How much do the electrons of No¹⁴⁺ repel?

The nobelium ion No¹⁴⁺ has 88 electrons and a fixed nucleus, with H = Σᵢ(−½∇ᵢ² − 102/rᵢ) + W (continuum, nonrelativistic, atomic units), where W sums 1/rᵢⱼ over 3828 pairs. Bound ⟨W⟩ and ⟨Σ1/rᵢ⟩ in an exact ground state, of energy E.

Bounds are rounded outwards (lower ones down, upper ones up). The gap and percentages come from the printed numbers.

The Hartree–Fock determinant [Xe] 4f¹⁴ 5d¹⁰ 5f¹⁰ ⁵I gives E ≤ −32732. So for any number t, a lower bound L on H + tW gives, in the ground state, t⟨W⟩ ≥ L − E ≥ L + 32732. Smearing the 88 electrons to Gaussians of width s lowers their repulsion, and their difference from a screening charge (charges q shaped like exp(−r²/a²)) has a positive Coulomb energy. Dropping that square gives Onsager's inequality W ≥ Σᵢu(rᵢ) − D, with u(r) = maxₛ[Σq erf(r/√(a² + s²))/r − 1/(√(2π)s)] and D = ΣΣqq′/√(π(a² + a′²)). That leaves independent electrons, whose lowest levels we add up. At t = 0, (q, a) = (3.2, 0.019), (13.1, 0.068), (34.2, 0.2), (37.2, 0.57) gives D ≤ 11771.16 (the unrounded sum of self-energies near 215, 1007, 2333, 969 and cross terms near 670, 615, 236, 2393, 958, 2376). At a few radii, with one term for each Gaussian and the smeared electron's self-energy last, adding the terms as rounded:

r | best s | u(r) | screened charge 102 − ru
0.01 | 0.011 | 154 + 213 + 193 + 74 − 36 = 598 | 96.0
0.03 | 0.016 | 97 + 199 + 191 + 74 − 25 = 536 | 85.9
0.1 | 0.034 | 32.0 + 122.8 + 175.9 + 72.8 − 11.7 = 391.8 | 62.8
0.3 | 0.082 | 10.7 + 43.7 + 108.3 + 66.8 − 4.9 = 224.6 | 34.6
1 | 0.30 | 3.20 + 13.10 + 34.20 + 36.15 − 1.33 = 85.32 | 16.7

Lower bounds on the filled levels of −½∇² − 102/r + u are 1s² −4620.23, 2s² −833.00, 2p⁶ −811.41, 3s² −226.62, 3p⁶ −215.29, 3d¹⁰ −193.49, 4s² −68.38, 4p⁶ −62.82, 4d¹⁰ −52.22, 4f¹⁴ −37.31, 5s² −22.83, 5p⁶ −20.45, 5d¹⁰ −16.12, 5f¹⁰ −10.65, so E ≥ −21449.08 − 11771.16 ≥ −33221. That gap, 489 or 1.5% of the upper bound's size, gets divided by t, so t can't be small, while a large t distorts the atom.

The ground state's kinetic energy is |E| (virial theorem), so rescaling it gives the sharper 2|E| − t⟨W⟩ ≤ 2√(|E||L|). As |E| − √(|E||L|) grows with |E| here, 32732 may stand for |E|. The table shows both versions.

t | L | ⟨W⟩, plain | ⟨W⟩, rescaled
−1 | −47443 | ≤ 14711 | ≤ 13350
−0.95 | −46596 | ≤ 14594 | ≤ 13309
−0.7 | −42567 | ≤ 14050 | ≤ 13129
−0.5 | −39598 | ≤ 13732 | ≤ 13079
−0.3 | −36861 | ≤ 13764 | ≤ 13355
−0.2 | −35584 | ≤ 14260 | ≤ 13963
−0.1 | −34369 | ≤ 16370 | ≤ 16171
0.07 | −32460 | ≥ 3885 | ≥ 3893
0.15 | −31643 | ≥ 7260 | ≥ 7321
0.2 | −31160 | ≥ 7860 | ≥ 7956
0.3 | −30257 | ≥ 8250 | ≥ 8412
0.5 | −28719 | ≥ 8026 | ≥ 8288
0.7 | −27519 | ≥ 7447 | ≥ 7769

At t = −0.5, with u and D multiplied by 0.5, (q, a) = (2.5, 0.016), (9.8, 0.054), (30.4, 0.14), (45.3, 0.35) gives 0.5D ≤ 7539.54 (the unrounded sum of self-energies near 77.9, 355, 1317, 1170 and cross terms near 245, 304, 182, 1120, 707, 2061) and, per electron, the lower bounds 1s² −4867.53, 2s² −1029.11, 2p⁶ −1016.99, 3s² −372.61, 3p⁶ −365.59, 3d¹⁰ −352.17, 4s² −174.60, 4p⁶ −170.67, 4d¹⁰ −163.19, 4f¹⁴ −152.71, 5s² −98.31, 5p⁶ −96.14, 5d¹⁰ −92.05, 5f¹⁰ −86.50, so H + tW ≥ −32057.70 − 7539.54 ≥ −39598. Hence ⟨W⟩ ≤ 2(32732 − √(32732 × 39598))/(−0.5) ≤ 13079.

At t = 0.3, with u and D multiplied by 1.3, (q, a) = (4.1, 0.022), (16.2, 0.083), (36.6, 0.27), (22.9, 0.91) gives 1.3D ≤ 11976.52 (the unrounded sum of self-energies near 396, 1640, 2573, 299 and cross terms near 1135, 813, 151, 3079, 596, 1295) and, per electron, the lower bounds 1s² −4517.65, 2s² −758.83, 2p⁶ −732.00, 3s² −178.48, 3p⁶ −165.22, 3d¹⁰ −139.88, 4s² −37.57, 4p⁶ −31.75, 4d¹⁰ −20.88, 4f¹⁴ −6.20, 5s² −4.82, 5p⁶ −2.89, 20 at the edge of the continuum −0.01, so H + tW ≥ −18280.46 − 11976.52 ≥ −30257. Hence ⟨W⟩ ≥ 2(32732 − √(32732 × 30257))/0.3 ≥ 8412.

So 8412 ≤ ⟨W⟩ ≤ 13079, around the determinant's 11422. The width is 41% of that value and 9.5 times the energy gap, and rescaling removed 15% of the plain interval. The virial theorem also gives 102⟨Σ1/rᵢ⟩ = ⟨W⟩ + 2|E|, so ⟨Σ1/rᵢ⟩ is between (8412 + 65464)/102 ≥ 724 and (13079 + 66442)/102 ≤ 780. The determinant has 2 × 101.4 + 2 × 24.2 + 6 × 24.2 + 2 × 9.6 + 6 × 9.6 + 10 × 9.5 + 2 × 4.5 + 6 × 4.4 + 10 × 4.2 + 14 × 4.0 + 2 × 2.1 + 6 × 2.0 + 10 × 1.9 + 10 × 1.6 ≈ 753, subshell by subshell. The ratio of repulsion to nuclear attraction, ⟨W⟩/(⟨W⟩ + 2|E|), lies between 0.112 and 0.167.